Ground-state bootstrap of coupled anharmonic modes

On the whole of ℝ², with ħ = 1, H = ½(p_x² + p_y²) + V and
  V = −0.5x² + 0.5x⁴ + 0.5y² + y⁴ − x²y − 0.25y.
Bound the ground energy E₀ on both sides.

Bounds, including derived ones, are rounded outwards (lower ones down, upper ones up). Widths and growth factors come from the printed numbers, and keep two significant digits.

The ground state is invariant under x → −x. The partial derivatives of V are
  V_x = 2x³ − 2xy − x
  V_y = 4y³ − x² + y − 0.25
Stationarity, ⟨[H, O]⟩ = 0, gives
  O = xp_x: ⟨p_x²⟩ = 2⟨x⁴⟩ − 2⟨x²y⟩ − ⟨x²⟩
  O = yp_y: ⟨p_y²⟩ = 4⟨y⁴⟩ − ⟨x²y⟩ + ⟨y²⟩ − 0.25⟨y⟩
  O = p_y: 4⟨y³⟩ − ⟨x²⟩ + ⟨y⟩ − 0.25 = 0
So E₀ = ⟨ε⟩, with ε = 1.5x⁴ + 3y⁴ − 2.5x²y − x² + y² − 0.375y.

Every state has ⟨O†O⟩ ≥ 0, and the ground state also has ⟨O†[H, O]⟩ ≥ 0, as O cannot lower its energy. For O = ∂_x + W, with a polynomial W, these are ⟨P⟩ ≥ 0 and ⟨N⟩ ≥ 0, where
  P = xV_x + W² − W_x, N = ½V_xx − 2WV_x + 0.5|∇W|², and likewise in the other variables.

From below:
  O = ∂_x + 0.6x: P₁ = 2x⁴ − 2x²y − 0.64x² − 0.6
  O = ∂_y + 1.4y − 0.6x² + 0.6y²: P₂ = 0.36x⁴ − 0.72x²y² + 4.36y⁴ − 2.68x²y + 1.68y³ + 2.96y² − 1.45y − 1.4
  ε − 0.5P₁ − 0.5P₂ = 0.32x⁴ + 0.36x²y² + 0.82y⁴ − 0.16x²y − 0.84y³ − 0.68x² − 0.48y² + 0.35y + 1
This equals 0.58 + vᵀGv, where the positive pivots of G's Gaussian elimination show that it is a sum of squares:
  v = (y², x², y, 1), G = [0.82, 0.18, −0.42, −0.36; 0.18, 0.32, −0.08, −0.34; −0.42, −0.08, 0.24, 0.175; −0.36, −0.34, 0.175, 0.42], pivots ≈ 0.82, 0.28, 0.024, 0.019
Hence E₀ ≥ 0.58.

From above:
  O = ∂_x + 2.6x: N₃ = −10.4x⁴ + 10.4x²y + 8.2x² − y + 2.88
  O = ∂_y + 2.9y: N₄ = −23.2y⁴ + 5.8x²y + 0.2y² + 1.45y + 4.705
  −ε − 0.15N₃ − 0.17N₄ − 0.07V_y = 0.06x⁴ + 0.944y⁴ − 0.046x²y − 0.28y³ − 0.16x² − 1.034y² + 0.2085y − 1.21435
This equals −1.65 + vᵀGv:
  v = (y², x², y, 1), G = [0.944, 0, −0.14, −0.54; 0, 0.06, −0.023, −0.08; −0.14, −0.023, 0.046, 0.10425; −0.54, −0.08, 0.10425, 0.43565], pivots ≈ 0.94, 0.060, 0.016, 0.018
Hence E₀ ≤ 1.65.

Give weight 1 to x and y and weight 2 to each momentum. Both conditions, for all O up to a total weight, and stationarity, for products of two such O, form a semidefinite program in the moments. Its least and greatest ⟨H⟩ bound E₀, and its duals are checked exactly. The width between the bounds is relative to the zero-point energy, E₀ − min V ≈ 1.49.

constraints | free moments | lower | upper | width | seconds
⟨V⟩ with position moments only | 8 | −0.4470 | none | — | 0.01
weight 2, without ⟨O†[H, O]⟩ ≥ 0 | 7 | 0.61 | none | — | 0.03
weight 2 (8 operators) | 10 | 0.61 | 1.59 | 0.66 | 0.04
weight 3 (16 operators) | 20 | 1.033 | 1.141 | 0.072 | 0.07
weight 4 (30 operators) | 30 | 1.042972 | 1.0464 | 0.0023 | 0.1
weight 5 (50 operators) | 48 | 1.04306273 | 1.043080 | 1.2×10⁻⁵ | 0.5
weight 6 (80 operators) | 65 | 1.04306307 | 1.04306319 | 8.1×10⁻⁸ | 3

Trial states give E₀ ≤ 1.064 (Hartree product) and E₀ ≤ 1.04306309 (44 oscillator states a variable). The bootstrap's upper bound passes the first at weight 4.

With constraints left out at weight 4, each bound's distance from the opposite end of the best interval, [1.04306307, 1.04306309], grows by the factor in brackets:

restriction | lower | upper
momenta appear in no product | 1.021 (×240) | 1.56 (×150)
⟨O†O⟩ only without momenta | 0.67 (×4100) | 1.18 (×41)
⟨O†O⟩ only to weight 3 | 1.0378 (×58) | 1.089 (×14)
no O of weight 4 acts on x | 1.0367 (×70) | 1.116 (×22)
no O of weight 4 acts on y | 1.0405 (×28) | 1.067 (×7.2)

The same constraints bound other means. The further columns are uncertified.

mean of | certified at weight 4 | a loose optimum at weight 2, without ⟨O†[H, O]⟩ ≥ 0 | Hartree product state
y | [0.1960, 0.1982] | 0.24 | 0.20
x² | [0.5162, 0.5241] | 0.8959 | 0.50
y² | [0.29312, 0.29409] | 0.35 | 0.29
x²y² | [0.1702, 0.1733] | 0.32 | 0.14
x⁴ | [0.6746, 0.6831] | 0.8027 | 0.62
p_x² | [0.5437, 0.5487] | 0.28 | 0.55

The loose optimum has ⟨x⁴⟩/⟨x²⟩² = 1.00, as if |x| took a single value, while the true ratio is in [2.45, 2.57]. The variance of y is at least 0.253, so the dipole sum rule makes its polarizability at least 4 × 0.253² ≥ 0.256. The harmonic approximation min V + ½Σω, with min V ≈ −0.447 and ω ≈ 1.59, 2.59, gives 1.643, which is provably too high.